Bound states of a waveguide link with two leads

· · · · · · A ·
· · B · C D E F
· G H I J · · ↓
← K · L · · · ·

The lettered columns are 2, 3, 3, 3, 3, 3 and 2 wide, and the rows, from the top, 3, 2, 3 and 2 high. Each arrow continues its row or column to infinity. With hard walls, bound the eigenvalues λₙ of −∇² below the continuum.

Bounds are rounded outwards (lower ones down, upper ones up). Gaps and binding energies come from the printed numbers.

The leads are 2 wide, so the continuum's edge is π²/4 = 2.467401. Hersch's method gives each shared border its own number p, and adds p∫ψ² over that border to the energy on one side and −p∫ψ² on the other, which changes nothing in total. Each piece then separates into intervals with these Robin coefficients at their ends (∞ at walls), and λ₁ is at least the lowest piece's level. The table gives each interval's two coefficients and its ground state, with rounded constants and coordinates measured within the piece, and adds up the exact levels, each rounded down.

piece | x ends: ground state | y ends: ground state | level ≥
A | (∞, ∞): sin(πx/3) | (−0.6, ∞): sinh(0.560(3−y)) | 1.096 − 0.314 = 0.782
B | (∞, ∞): sin(πx/3) | (−0.7, ∞): sinh(0.570(2−y)) | 1.096 − 0.326 = 0.770
C | (∞, 1.3): sin(0.854x) | (−0.5, ∞): (2−y) | 0.728
D | (−1.3, 0.6): cosh(1.30(3−x) + 0.50) | (∞, ∞): sin(πy/2) | −1.692 + 2.467 = 0.775
E | (−0.6, 0.9): sinh(0.593(3−x) + 0.79) | (∞, 0.6): sin(1.05y) | −0.352 + 1.093 = 0.741
F | (−0.9, ∞): sinh(0.839(2−x)) | (1.34, ∞): sin(1.20(2−y)) | −0.705 + 1.451 = 0.746
G | (∞, −0.4): sin(0.380x) | (0.9, ∞): sin(0.804(3−y)) | 0.144 + 0.646 = 0.790
H | (0.4, 0): cos(0.306(3−x)) | (∞, 0.7): sin(0.770y) | 0.093 + 0.592 = 0.685
I | (0, 0.2): cos(0.235x) | (0.7, ∞): sin(0.770(3−y)) | 0.055 + 0.592 = 0.647
J | (−0.2, ∞): sin(0.351(3−x)) | (∞, 0.5): sin(0.725y) | 0.123 + 0.525 = 0.648
K | (1.34, ∞): sin(1.20(2−x)) | (∞, −0.9): sinh(0.839y) | 1.451 − 0.705 = 0.746
L | (∞, ∞): sin(πx/3) | (∞, −0.7): sinh(0.570y) | 1.096 − 0.326 = 0.770

The leads at F and K, with p = −1.34, have π²/4 − 1.34² ≥ 0.671. So λ₁ ≥ 0.647.

Cutting off a lead 1.5 widths down with a Robin wall of coefficient κ leaves a tail that costs at least its threshold minus κ². So λₙ is at least the smaller of that and the cut region's n-th level, which finite elements bound by Lehmann–Goerisch. The same functions, with tails that decay at the rate κ, give upper bounds. Binding is the edge minus the upper bound.

n | κ | lower | upper | binding/edge | gap/binding
1 | 1.285 | 0.814563 | 0.814577 | 67.0% | 0.00085%
2 | 1.202 | 1.02211 | 1.02213 | 58.6% | 0.0014%
3 | 1.076 | 1.30806 | 1.30808 | 47.0% | 0.0017%
4 | 1.074 | 1.31205 | 1.31207 | 46.8% | 0.0017%
5 | 0.8282 | 1.78126 | 1.78131 | 27.8% | 0.0073%
6 | 0.6374 | 2.06086 | 2.06093 | 16.5% | 0.017%
7 | 0.4806 | 2.23633 | 2.23636 | 9.36% | 0.013%
8 | 0.4669 | 2.24929 | 2.24931 | 8.84% | 0.0092%
9 | 0.2255 | 2.41646 | 2.41651 | 2.06% | 0.098%
10 | 0.05571 | 2.464275 | 2.464291 | 0.13% | 0.51%

Neumann cuts at the arrows' tails leave level 11 at or above 2.597, so exactly ten levels lie below the edge. The maps give the trial probabilities in percent (uncertified), with the sign of ψ, or ± where both signs matter.

n = 1, with under 1% in the leads:
 ·  ·  ·  ·  · <1  ·
 ·  4  ·  1 <1 <1 <1
 2 33 44 11  ·  ·  ·
<1  ·  5  ·  ·  ·  ·

n = 2, with under 1% in the leads:
  ·   ·   ·   ·   ·  <1   ·
  ·  +6   ·  −6  <1  <1  <1
 +7 +36 −15 −28   ·   ·   ·
 <1   ·  −2   ·   ·   ·   ·

n = 3, with under 1% in the leads:
  ·   ·   ·   ·   · +23   ·
  ·  +1   · +10  +1 +21  +1
 +3  ±5 −13 +18   ·   ·   ·
 <1   ·  −4   ·   ·   ·   ·

n = 4, with under 1% in the leads:
  ·   ·   ·   ·   · +27   ·
  ·  −1   ·  −8  ±1 +25  +1
 −2  ±4 +11 −16   ·   ·   ·
 <1   ·  +4   ·   ·   ·   ·

n = 5, with 1% in the leads:
  ·   ·   ·   ·   ·  <1   ·
  ·  −8   ·  −3  <1  <1  <1
+42 ±25  ±8  ±2   ·   ·   ·
 +8   ·  +3   ·   ·   ·   ·

n = 6, with under 1% in the leads (rounding makes the sum 98%):
  ·   ·   ·   ·   ·  <1   ·
  ·  −8   · +33  +6  <1  <1
 +2  ±6 ±16 ±22   ·   ·   ·
 +1   ·  +4   ·   ·   ·   ·

n = 7, with 13% in the leads:
  ·   ·   ·   ·   · +36   ·
  ·  −1   ·  <1  −1 −19 −27
 <1  ±1  ±1  <1   ·   ·   ·
 <1   ·  −1   ·   ·   ·   ·

n = 8, with 1% in the leads:
  ·   ·   ·   ·   ·  +1   ·
  · +19   ·  +3  +1  −1  −1
 ±1 ±17 ±21  ±2   ·   ·   ·
 −1   · +31   ·   ·   ·   ·

n = 9, with 43% in the leads:
  ·   ·   ·   ·   ·  <1   ·
  · +11   ·  <1  <1  <1  <1
 ±5 ±10  ±1  <1   ·   ·   ·
+29   ·  −1   ·   ·   ·   ·

n = 10, with 56% in the leads:
  ·   ·   ·   ·   · −12   ·
  ·  <1   ·  <1  +9 +13  −7
 <1  <1  ±1  ±1   ·   ·   ·
 <1   ·  −1   ·   ·   ·   ·